Two strictly correlated electrons in a row of two model atoms

On a continuous line, the density ρ is a sum of normalized peaks, with weights 0.75 for exp(−2|x|) and 1.25 for exp(−3|x − 2|). Pairs at distance d repel with w = 1/d. V is the least mean repulsion of any plan, a joint distribution of the two positions with density ρ.

Bounds on the repulsion are rounded outwards (lower ones down, upper ones up). Gaps come from the printed numbers.

Let N(x) be the mean number to the left of x. For falling, convex w, Seidl's plan is optimal (Colombo, De Pascale and Di Marino): draw t uniformly from (0, 1), and put the electrons where N(x) = t and t + 1. It keeps the count in every interval as steady as whole numbers allow. Here the electrons' territories meet at x = 1.71.

To bound its energy, cut t into K equal slices. Since w is convex, a pair's mean repulsion in a slice is at least w at its mean distance (Jensen), and at most the chord of w there, drawn across all distances that the positions' ranges allow (w at the least, if they are unbounded). For K = 5, with the chords from unrounded positions:
t | ranges of the positions | mean positions | repulsion ≥ | ≤
0 to 0.2 | −∞ to −0.32, 1.71 to 1.90 | −0.82, 1.81 | 0.380 | 0.494
0.2 to 0.4 | −0.32 to 0.03, 1.90 to 2.02 | −0.12, 1.96 | 0.480 | 0.487
0.4 to 0.6 | 0.03 to 0.44, 2.02 to 2.15 | 0.21, 2.08 | 0.534 | 0.547
0.6 to 0.8 | 0.44 to 1.30, 2.15 to 2.39 | 0.86, 2.26 | 0.714 | 0.845
0.8 to 1 | 1.30 to 1.71, 2.39 to ∞ | 1.543, 2.721 | 0.848 | 1.483

Averaging over the slices, with the last upper bound standing for V in gap/V:
K | V ≥ | V ≤ | gap/V | time
1 | 0.545 | no bound | – | <0.01 s
2 | 0.579 | 1.690 | 185% | <0.01 s
5 | 0.5912 | 0.7712 | 30% | 0.01 s
20 | 0.6002 | 0.6183 | 3.0% | 0.03 s
100 | 0.60177 | 0.60343 | 0.28% | 0.2 s
500 | 0.601937 | 0.602125 | 0.031% | 0.7 s

The dual certificate is the Kantorovich potential u, whose slope at x is the leftward force from the other electron when one is at x. With u(−∞) = 0, uncertified and from unrounded positions:
x | ρ | N(x) | the other | u′ | u
−1.5 | 0.037 | 0.019 | 1.7 | 0.096 | 0.311
−1 | 0.10 | 0.051 | 1.8 | 0.131 | 0.367
−0.5 | 0.28 | 0.138 | 1.8 | 0.181 | 0.444
0 | 0.75 | 0.377 | 2.0 | 0.249 | 0.551
0.5 | 0.30 | 0.619 | 2.2 | 0.359 | 0.699
1 | 0.19 | 0.730 | 2.3 | 0.606 | 0.932
1.5 | 0.46 | 0.871 | 2.5 | 0.940 | 1.333
2 | 1.9 | 1.368 | 0.0 | −0.247 | 1.437
2.5 | 0.42 | 1.858 | 1.5 | −0.944 | 1.154
3 | 0.095 | 1.968 | 1.7 | −0.564 | 0.768

Moving the peaks, with their shapes fixed (K = 200):
centres | V ≥ | V ≤
0, 1 | 0.92960 | 0.93039
0, 1.5 | 0.72953 | 0.73023
0, 3 | 0.46304 | 0.46363
0, 4 | 0.39440 | 0.39498